Bounds on the magnetization curve of the spin-1/2 Heisenberg antiferromagnet on the frustrated bilayer square lattice, J = (1/5, 1, 1/5)

Spins 1/2 sit on the infinite frustrated bilayer square lattice. Its 2D cell has two sites (A1, A2), and A1(1,0) is A1 shifted by (1,0) cells. Each cell's nine bonds form three symmetry classes:
class 1, J₁ = 1/5: A1–A1(1,0), A1–A1(0,1), A2–A2(1,0), A2–A2(0,1) (in a layer, making separate nets)
class 2, J₂ = 1: A1–A2 (rungs, making dimers)
class 3, J₃ = 1/5: A1–A2(1,0), A1–A2(−1,0), A1–A2(0,1), A1–A2(0,−1) (diagonals between the layers, making separate nets)
H = Σ J Sᵢ·Sⱼ − h Σ Sᶻᵢ counts each bond once, with ħ = 1. Bound the ground-state energy per site e at every h ≥ 0, and the field h* at which all spins become polarized.

Decimal bounds and ranges are rounded outwards (lower ends down, upper ends up). Gaps come from the rounded bounds.

Let c₁, c₂, c₃ be the mean of ⟨S·S⟩ over each class, and m that of ⟨Sᶻ⟩. Then e = (2/5)c₁ + (1/2)c₂ + (2/5)c₃ − hm. A piece with total spin T has Tᶻ ≤ T, so any rising line under its levels, plotted against T, is an operator inequality in Tᶻ. Averaged over the piece's symmetry copies, it holds for these means in any state. S₁, S₂, … are a piece's spins as listed, and a sum of spins shares its letter with its quantum number.

The bond A1–A1(1,0) has levels −3/4, 1/4 at T = 0, 1, so c₁ ≥ max[−3/4, 2m − 3/4].
The bond A1–A2 likewise gives c₂ ≥ max[−3/4, 2m − 3/4].
The bond A1–A2(1,0) likewise gives c₃ ≥ max[−3/4, 2m − 3/4].
(a) On the triangle {A1, A2, A2(1,0)}, T = S₁+S₂+S₃ gives S₁·S₂ + S₁·S₃ + S₂·S₃ = (1/2)T(T+1) − 9/8. Its lowest level for each T is −3/4, 3/4 at T = 1/2, 3/2, and Tᶻ averages to 3m. So
  c₁ + c₂ + c₃ ≥ max[−3/4, (9/2)m − 3/2].

Minimizing e under these, with c₁ ≤ 1/4, c₂ ≤ 1/4, c₃ ≤ 1/4 and |m| ≤ 1/2, gives a broken line:
h | optimal c₁, c₂, c₃ | optimal m | e ≥
0 to 1/5 | 1/4, −3/4, −1/4 | 0 | −3/8
1/5 to 2 | 1/12, −5/12, −5/12 | 1/6 | −41/120 − (1/6)h
above 2 | 1/4, 1/4, 1/4 | 1/2 | 13/40 − (1/2)h
As e is concave in h, and its slope is at least −1/2, only the corners need proof, each by a positive combination of the inequalities:
  h = 0: e = (1/10)c₂ + (2/5)(c₁ + c₂ + c₃) ≥ −3/40 − 3/10 = −3/8
  h = 1/5: e = (1/10)(c₂ − 2m) + (2/5)(c₁ + c₂ + c₃) ≥ −3/40 − 3/10 = −3/8
  h = 2: e = (1/10)(c₂ − 2m) + (1/5)(2c₁ + 2c₂ + 2c₃ − 9m) ≥ −3/40 − 3/5 = −27/40

Trial states give upper bounds. In the cone state the spins have azimuth 0° at A1, 180° at A2 in every cell, and one polar angle θ. So e ≤ −(1/8) sin²θ + (13/40) cos²θ − (1/2)h cos θ, which is least at cos θ = (5/9)h, up to 1.
State 1 has each class-2 bond at its lowest level with T = Tᶻ = 0: c₁ = 0, c₂ = −3/4, c₃ = 0 and m = 0, so e ≤ −3/8.
State 2 has all spins up: c₁ = 1/4, c₂ = 1/4, c₃ = 1/4 and m = 1/2, so e ≤ 13/40 − (1/2)h.

The pieces are added one at a time below. Gaps are relative to 0.375, the size of the trial energy at h = 0. The last column is what the inequalities allow once e is at most the trial energy, before that is rounded.
h | e ≥ from bonds | with (a) | e ≤ | gap | m over its saturated value
0 | −0.975 | −0.375 | −0.375 (state 1) | 0% | ≤ 0.00
0.5 | −0.975 | −0.425 | −0.375 (state 1) | 13% | ≤ 0.40
1 | −0.975 | −0.509 | −0.375 (state 1) | 36% | ≤ 0.60
1.5 | −0.975 | −0.592 | −0.437 (cone) | 41% | 0.09 to 0.95

For 0 < h < 1/5 the lower bound meets state 1, which proves a magnetization plateau at m = 0. Above h = 2 the lower bound equals the polarized state's energy, so h* ≤ 2. The cone is lower than that state up to h = 9/5. So 1.800 ≤ h* ≤ 2.000.